Three spinless fermions in a row of four wells, in one dimension

Three spinless fermions (ħ = m = 1) move in the continuum on the whole line, in the potential v(x) = −4 exp(−(x + 4.5)²/0.5625) − 4 exp(−(x + 1.5)²/0.5625) − 5 exp(−(x − 1.5)²/0.5625) − 5 exp(−(x − 4.5)²/0.5625). They have the Gaussian repulsion w(r) = 2 exp(−r²). E is the lowest level, and E′ the second level.

Bounds, including those on v and orbital energies, are rounded outwards (lower ones down, upper ones up). Tabulated gaps come from the printed numbers.

Cutting the line at ±9 with Neumann conditions can only lower E, and v ≥ −0.001 outside. With one, two or three particles out there, their repulsion dropped and the rest bounded as below, the energy is at least −6.447 − 0.001 = −6.448, −3.240 − 2 × 0.001 = −3.242 or −3 × 0.001 = −0.003. So a lower bound for |x| < 9 holds on the whole line, up to −6.448.

Inside the cuts, orbitals 1 to 5 have energies of at least −3.23989, −3.21514, −2.46923, −2.42985, −0.68295. Dropping w gives E ≥ −3.23989 − 3.21514 − 2.46923 = −8.92426.

A preliminary trial state gives E ≤ −8.91. Bazley's inequality w ≥ P[P(w + c)⁻¹P]⁻¹P − c holds for any projection P and shift c > 0. If P keeps the orbital products with energy under the cutoff −8.91 + 3c, all others stay at or above −8.91, and a finite matrix gives the bound. Projected singly, the pairs in the orbitals (1,2,3), even or odd under exchange, would trade means for harmonic means:
pair | number | ⟨w⟩ | 1/⟨1/(w + 0.2)⟩ − 0.2
(1,2) odd | 1 | 0.771 − 0.762 ≈ 0.009 | 0.005
(1,3) odd | 1 | 0.0031 − 0.0004 ≈ 0.0027 | 0.0015
(2,3) odd | 1 | 0.0031 − 0.0004 ≈ 0.0027 | 0.0015
First order is about −8.92426 + 0.009 + 0.0027 + 0.0027 ≈ −8.910. The cutoff −8.31 keeps two states and gives −8.916. The best trial state's main configurations in the first eight orbitals have these uncertified weights.
orbitals | energy | in that matrix's lowest state | in the best trial state
(1,2,3) | −3.23989 − 3.21514 − 2.46923 = −8.92426 | 0.9939 | 0.9839
(1,2,4) | −3.23989 − 3.21514 − 2.42985 = −8.88488 | 0.0061 | 0.0159
all others | – | under 0.0005 | 0.0002

Rayleigh–Ritz with walls at ±9 gives upper bounds, and gaps are relative to w's effect, 0.0129.
c | cutoff | Neumann states | lower | upper | gap | time
0.2 | −8.31 | 2 | −8.9160 | −8.9106 | 42% | 20 ms
0.7 | −6.81 | 6 | −8.9135 | −8.9107 | 22% | 20 ms
1 | −5.91 | 22 | −8.9126 | −8.9109 | 13% | 30 ms
2 | −2.91 | 129 | −8.91167 | −8.91124 | 3.3% | 40 ms
3 | 0.09 | 410 | −8.911419 | −8.911362 | 0.44% | 0.096 s
5 | 6.09 | 1452 | −8.9113826 | −8.9113787 | 0.030% | 1.0 s
So −8.9113826 ≤ E ≤ −8.9113787. Even without w, the enclosures of the orbital energies would leave a gap of 1.6×10⁻⁶. Removing particles in turn leaves two particles in [−6.44652, −6.44651], costing 2.4648587 to 2.4648726, then one particle in [−3.23989, −3.23988], costing 3.20662 to 3.20664.

The same method encloses the other states.
state | bound without w (inside the cuts) | main orbitals and weight | lower | upper | minus E
second level | −8.88488 | (1,2,4), 98% | −8.8704826 | −8.8704782 | [0.0408961, 0.0409044]
third level | −8.13897 | (1,3,4), 96% | −8.123219 | −8.123169 | [0.7881597, 0.7882136]

Other repulsions give:
w | E | E′ − E
0.2 exp(−r²) | [−8.92283, −8.92281] | [0.03940, 0.03944]
0.5 exp(−r²) | [−8.92076, −8.92074] | [0.03951, 0.03955]
exp(−r²) | [−8.91748, −8.91745] | [0.03982, 0.03988]
3 exp(−r²) | [−8.90593, −8.90582] | [0.04228, 0.04252]